Exactly solvable pieces for the mixed-spin (3/2, 1/2) Heisenberg model on a modulated diamond lattice, J = (1, −1/2, 1/4, 1/2)

Spins 3/2 (A sites) and 1/2 (B sites) sit on an infinite diamond lattice with a periodic pattern of couplings. Its 3D cell has four sites (A1, A2, B1, B2), and B2(0,1,0) is B2 shifted by (0,1,0) cells. Each cell's eight bonds form four symmetry classes:
class 1, J₁ = 1: A1–A2 (making dimers)
class 2, J₂ = −1/2: A1–B1, A2–B2(0,1,0) (making dimers)
class 3, J₃ = 1/4: B1–B2(0,0,1) (making dimers)
class 4, J₄ = 1/2: A1–B1(1,0,0), A1–B1(0,1,0), A2–B2, A2–B2(−1,1,0) (making chains)
H = Σ J Sᵢ·Sⱼ counts each bond once, with ħ = 1. Bound the ground-state energy per site, e.

Decimal bounds are rounded outwards (lower ones down, upper ones up). Gaps and percentages come from the printed numbers.

Let cₖ be the mean of ⟨S·S⟩ over class k. The classes have 1/4, 1/2, 1/4 and 1 bonds per site, so e = (1/4)c₁ − (1/4)c₂ + (1/16)c₃ + (1/2)c₄. An operator inequality on a small piece, averaged over its symmetry copies, constrains c₁, c₂, c₃ and c₄ in any state. Minimizing e under such constraints gives a lower bound. A piece's sites are numbered as listed, and a sum of spins shares its letter with its quantum number.

Single bonds allow −15/4 ≤ c₁ ≤ 9/4 for spins 3/2 and 3/2, −5/4 ≤ c₂, c₄ ≤ 3/4 for spins 1/2 and 3/2 and −3/4 ≤ c₃ ≤ 1/4 for spins 1/2 and 1/2, so e ≥ −115/64, with the optimum c = (−15/4, 3/4, −3/4, −5/4).

Stars.
(a) On the two-arm star {A1, B1(1,0,0), A2}, K = S₂+S₃ and T = S₁+K give S₁·K = (1/2)T(T+1) − (1/2)K(K+1) − 15/8, with minimum −9/2 at (K, T) = (2, 1/2) (next −3 at (2, 3/2), then −5/2 at (1, 1/2)). Its bonds 1–3 (class 1) and 1–2 (class 4) give c₁ + c₄ ≥ −9/2, which the last optimum's −5 violates.
(b) On the two-arm star {B1, B2(0,0,1), A1(−1,0,0)}, K = S₂+S₃ and T = S₁+K give S₁·K = (1/2)T(T+1) − (1/2)K(K+1) − 3/8, with minimum −3/2 at (K, T) = (2, 3/2) (next −1 at (1, 1/2), then 1/2 at (1, 3/2)). Its bonds 1–2 (class 3) and 1–3 (class 4) give c₃ + c₄ ≥ −3/2, which the last optimum's −2 violates.
(c) On the three-arm star {A1, B1(1,0,0), B1(0,1,0), A2}, K = S₂+S₃+S₄ and T = S₁+K give S₁·K = (1/2)T(T+1) − (1/2)K(K+1) − 15/8, with minimum −21/4 at (K, T) = (5/2, 1) (next −15/4 at (3/2, 0), then −13/4 at (5/2, 2)). Its bonds 1–4 (class 1) and 1–2, 1–3 (class 4) give c₁ + 2c₄ ≥ −21/4, which the last optimum's −25/4 violates.
By c₂ ≤ 3/4, (a), (b) and (c), e = (1/4)(−c₂) + (1/16)(c₁ + c₄) + (1/16)(c₃ + c₄) + (3/16)(c₁ + 2c₄) ≥ −3/16 − 9/32 − 3/32 − 63/64 = −99/64, now at c = (−15/4, 3/4, −3/4, −3/4).

Trial states give upper bounds.
Put A2 down and A1, B1 and B2 up, reversing with each step along the first, second or third axis. Then 1 of 1, 0 of 2, 1 of 1 and 4 of 4 bonds are antiparallel, so c = (−9/4, 3/4, −1/4, −3/4) and e ≤ −73/64 < −1.1406.
On each antiparallel bond of class 1 or 4, with i up and j down, now apply exp(−2iθ SˣᵢSʸⱼ), and write s = sin θ, u = cos θ. These gates commute, and a partner of spin S shortens a site's mean spin by u^(2S). Summing 2S over a site's partners gives m = 5 (A1, A2) and 6 (B1, B2). With g = uᵐ⁻¹, a gated bond's ⟨S·S⟩ is multiplied by gᵢgⱼ + s(gᵢ + gⱼ), and any other's by u^(2S) for each partner that its ends don't share:
  c₁ = −(9/4)u⁸ − (9/2)su⁴
  c₂ = (3/4)u¹¹
  c₃ = −(1/4)u¹²
  c₄ = −(3/4)u⁹ − (3/4)su⁴ − (3/4)su⁵
At s = 0.17, c ≈ (−2.7224, 0.6383, −0.2097, −0.8960) and e ≤ −1.3012.
Or isolate the bond {A1, A2} and the bond {B1, B2(0,0,1)}, repeated in every cell. Rotation-averaged ground states make all other bonds vanish. So e ≤ (−15/4 − 3/16)/4 = −63/64 < −0.9843.

Each row keeps the pieces above it, except in the last column. Gaps run from the exact fractions above to the −1.3012 of the gated state, relative to its magnitude.
pieces added | inequalities kept for these pieces (the strongest for each left side) | e ≥ | gap | e ≥ from these and single bonds
single bonds | 8 | −1.7969 | 38% | −1.7969
stars | 13 | −1.5469 | 19% | −1.5469
Of the inequalities kept in all rows together, ten aren't printed above, as no bound in the table needs them.

So −1.5469 ≤ e ≤ −1.3012. The gated state leaves slack 0.1117 in c₂ ≤ 3/4, 0.8816 in (a), 0.3943 in (b) and 0.7356 in (c). Multiplied by 1/4, 1/16, 1/16 and 3/16, that is 11%, 22%, 10% and 56% of the gap of 0.2457 (99% in all, owing to rounding). With e ≤ −1.3012, the inequalities above force c₁ ≤ −1.892; c₂ ≥ −0.233; c₄ ≤ −0.258.